Stability against breakup of a biexciton with hole masses 3 and 1 and electron masses 5 and 2 in a plane

Four point charges move in a continuous plane, with H = Σ pᵢ²/2mᵢ + Σᵢ<ⱼ qᵢqⱼ/rᵢⱼ and ħ = 1. Particles 1 to 4 have charges −1, +1, −1, +1 and masses 5, 3, 2, 1. E is the bottom of the spectrum, at zero total momentum. Labels such as 12 name groups of particles. Is there a bound state, and by how much?

All bounds are rounded outwards (lower ones down, upper ones up), with T and the required −V rounded up. Percentages come from the printed numbers and, except the first trial function's, are rounded down.

By the HVZ theorem the continuum starts at the lowest breakup into two fragments. A trial energy proves binding only against lower bounds on those. A fragment with no attraction counts as 0, and a pair with attraction −g/r and ν = 1/mᵢ + 1/mⱼ has −2g²/ν. Triples are bounded below by a verified local energy (Barta) or by their pairs. Upper bounds come from Gaussians or from their own breakups. Rounded outwards:
12: g = 1, ν = 8/15, energy −3.75
14: g = 1, ν = 1.2, energy [−1.6667, −1.6666]
23: g = 1, ν = 5/6, energy −2.4
34: g = 1, ν = 1.5, energy [−1.3334, −1.3333]
123: [−3.7998, −3.7755], at least 0.68% below its pair 12
124: [−3.7592, −3.7500], not shown to be below its pair 12
134: [−1.7806, −1.7654], at least 5.9% below its pair 14
234: [−2.4128, −2.4032], at least 0.13% below its pair 23

The breakups are:
fragments | their charges | energy
12 + 34 | 0, 0 | [−5.0834, −5.0833]
14 + 23 | 0, 0 | [−4.0667, −4.0666]
123 + 4 | −1, +1 | [−3.7998, −3.7755]
124 + 3 | +1, −1 | [−3.7592, −3.7500]
234 + 1 | +1, −1 | [−2.4128, −2.4032]
134 + 2 | −1, +1 | [−1.7806, −1.7654]
13 + 24 | −2, +2 | 0
The lowest is 12 + 34.

A first trial function is exp(−Σ aᵢⱼrᵢⱼ²), with a₁₂ = 5.5, a₁₄ = 0.0073, a₂₃ = 0.015, a₃₄ = 0.69 and the rest zero. Its kinetic energy is Σaν ≈ (5.5 × 8/15 + 0.0073 × 1.2 + 0.015 × 5/6 + 0.69 × 1.5) ≈ 3.99. Each ⟨1/r⟩ is √(2π/Ω), where Ω is the pair's resistance in a network of conductances aᵢⱼ: Ω₁₂ = 0.1817, Ω₁₃ = 45.08, Ω₁₄ = 45.58, Ω₂₃ = 45.02, Ω₂₄ = 45.51, Ω₃₄ = 1.439. The potential energy is −5.880 + 0.3733 − 0.3713 − 0.3736 + 0.3716 − 2.090 ≈ −7.97. The total, about −3.98, is 22% short of −5.0834.

Sums of such Gaussians, with every aᵢⱼ locally optimized as a random search adds terms, under a growing cap on their widths, give in ball arithmetic the upper bounds U. Margins are relative, and rounded down.
Gaussians | U | margin below −5.0834 | seconds
1 | −3.98 | −21.8% | 0.07
3 | −4.80 | −5.58% | 0.2
8 | −5.04 | −0.854% | 0.5
20 | −5.1471 | 1.25% | 0.9
60 | −5.2012 | 2.31% | 2.1
200 | −5.2078 | 2.44% | 9.8

U first passes −5.0834 with 20 Gaussians. The system is bound, by at least 0.124. A separate splitting of H into triples gives E ≥ −5.947, so the binding energy is at most 0.864.

In the last trial state (⟨1/r⟩ is rounded so as to raise the energy, and ⟨r⟩ is uncertified):
pairs | qᵢqⱼ | ⟨1/r⟩ | ⟨r⟩ | ⟨r⟩ of the pair alone
12 | −1 | 6.8468 | 0.308 | 0.267
13 | +1 | 1.6407 | 1.04 | –
14 | −1 | 1.8598 | 1.10 | 0.600
23 | −1 | 2.2777 | 0.996 | 0.417
24 | +1 | 1.5111 | 1.14 | –
34 | −1 | 2.5828 | 0.757 | 0.750
Its potential energy is thus V ≤ −10.415, and its kinetic energy is found to be T ≤ 6.3679/m₁ + 6.5250/m₂ + 1.4300/m₃ + 1.0443/m₄. For other masses the same state, best dilated, gives E ≤ −V²/(4T). That proves binding if it's below each breakup whose fragments don't have opposite charges, since a 1/r tail binds any that do. For example:
change | T | E ≤ | those breakups ≥ | verdict
m₁ × 0.8 | 5.5263 | −4.907 | −4.762 (12 + 34) | bound
m₁ × 1.25 | 4.9532 | −5.474 | −5.388 (12 + 34) | bound
m₂ × 0.8 | 5.7517 | −4.714 | −4.577 (12 + 34) | bound
m₂ × 1.25 | 4.7729 | −5.681 | −5.620 (12 + 34) | bound
m₃ × 0.8 | 5.3867 | −5.034 | −4.981 (12 + 34) | bound
m₃ × 1.25 | 5.0649 | −5.354 | −5.179 (12 + 34) | bound
m₄ × 0.8 | 5.4690 | −4.958 | −4.893 (12 + 34) | bound
m₄ × 1.25 | 4.9991 | −5.424 | −5.289 (12 + 34) | bound
At the original masses it's enough that −V ≥ 10.291 > √(4 × 5.2079 × 5.0834). The repulsions add up to at most 3.152 and can only raise thresholds, so they could all be 3.9% stronger.